Quantum free energy of two coupled double wells at T = 1/2

With ħ and Boltzmann's constant 1, H = (p_x² + p_y²)/2 + V on the whole plane, and V = −x² − xy − y² + x⁴ + y⁴. Bound F = −T ln Z, where Z = tr e^(−H/T).

Bounds are rounded outwards (lower ones down, upper ones up), and the gaps between them come from the printed numbers, unless stated otherwise.

Take a Gaussian state centred at 0 with covariances [4/11, 1/11; 1/11, 4/11] in position and [6/7, −1/7; −1/7, 6/7] in momentum. By Wick, ⟨x⁴⟩ = 48/121, ⟨y⁴⟩ = 48/121, ⟨x²⟩ = 4/11, ⟨xy⟩ = 1/11 and ⟨y²⟩ = 4/11, so ⟨H⟩ = 6/7 + 48/121 + 48/121 − 4/11 − 1/11 − 4/11 = 705/847. The covariances' product has eigenvalues (n + ½)² = 3/11, 25/77, and those Bose occupations give the entropy S = Σ[(n + 1)ln(n + 1) − n ln n] ≈ 0.3651. Any state has ⟨H⟩ − TS ≥ F (Gibbs–Bogoliubov), so F ≤ 0.6498.

Oscillator states |n,m⟩ of frequencies 3/2 and 3/2 have ⟨H⟩ = (2/3)n² + (2/3)m² + (3/4)n + (3/4)m + 3/4, whose lowest values are 0.750, 2.167, 2.167, 3.583, 4.917, 4.917. By Peierls's inequality their Boltzmann factors sum to at most Z, so all those with n, m ≤ 17 together give F ≤ 0.6927.

From below, V = (5/7)x² − xy + (5/7)y² − 72/49 + P with P = (x² − 6/7)² + (y² − 6/7)² ≥ 0. Dropping P lowers every level, and leaves a harmonic well with floor −72/49, Hessian [10/7, −1; −1, 10/7] and ω² = 3/7, 17/7. The floor plus Σ T ln(2 sinh(ω/2T)), about −1.4694 + 0.1700 + 0.7565, gives F ≥ −0.5429.

Golden–Thompson, tr e^(A+B) ≤ tr e^A e^B, puts F above its classical value: Z ≤ (T/2π) ∫e^(−V/T). The first factor is 0.07958, and interval arithmetic puts the integral at most 12.942, so F ≥ −0.0148.

Jensen's inequality for paths about their centroid (Feynman–Hibbs) smears V with variance 1/(12T) = 1/6 into x⁴ + y⁴ − xy − 1/6. The same formula then bounds Z from below, with an integral of at least 3.649, so F ≤ 0.6183.

Another split, picked for its gap in a larger basis, is V = 3x² − xy + 3y² − 8 + P with P = (x² − 2)² + (y² − 2)². Now keep P, and let Π project on the harmonic well's states of few quanta. The levels of ΠHΠ bound F from above. Replacing P by the smaller PΠ(ΠPΠ)⁻¹ΠP (Bazley–Fox) bounds it from below, and changes only finitely many harmonic levels, so the rest sum exactly. Gaps are relative to the estimated mean energy above V's minimum, Δ ≈ 1.94.
quanta | states | F ≥ | F ≤ | gap/Δ | time
1 | 3 | −1.526 | 0.965 | 128% | <0.01 s
2 | 6 | 0.056 | 0.609 | 29% | <0.01 s
4 | 15 | 0.508 | 0.533 | 1.3% | <0.01 s
6 | 28 | 0.5177 | 0.5213 | 0.19% | <0.01 s
8 | 45 | 0.51878 | 0.51930 | 0.027% | 0.01 s
12 | 91 | 0.518947 | 0.518960 | 0.00067% | 0.04 s
16 | 153 | 0.5189504 | 0.5189509 | 2.6×10⁻⁵% | 0.09 s
With 28 states the first levels lie in [0.616, 0.618], [1.50, 1.53], [2.276, 2.284], [2.88, 2.91], [3.943, 3.949], [4.26, 4.28]. With the first split, 45 states would leave an unrounded gap of 2.8% of Δ. That split's harmonic bound beats the first row's lower bound.

These are the bounds on F over a range of temperatures, with each simple method's parameters chosen anew.
T | harmonic: F ≥ | classical: F ≥ | 153 states | Gaussian: F ≤ | Peierls: F ≤ | Hibbs: F ≤
1 | −1.261 | −0.331 | [0.029, 0.030] | 0.250 | 0.258 | 0.060
1/2 | −0.543 | −0.015 | [0.518, 0.519] | 0.650 | 0.693 | 0.619
1/4 | −0.358 | −0.174 | [0.609, 0.610] | 0.706 | 0.749 | 0.908
1/8 | −0.319 | −0.460 | [0.616, 0.617] | 0.709 | 0.750 | 2.079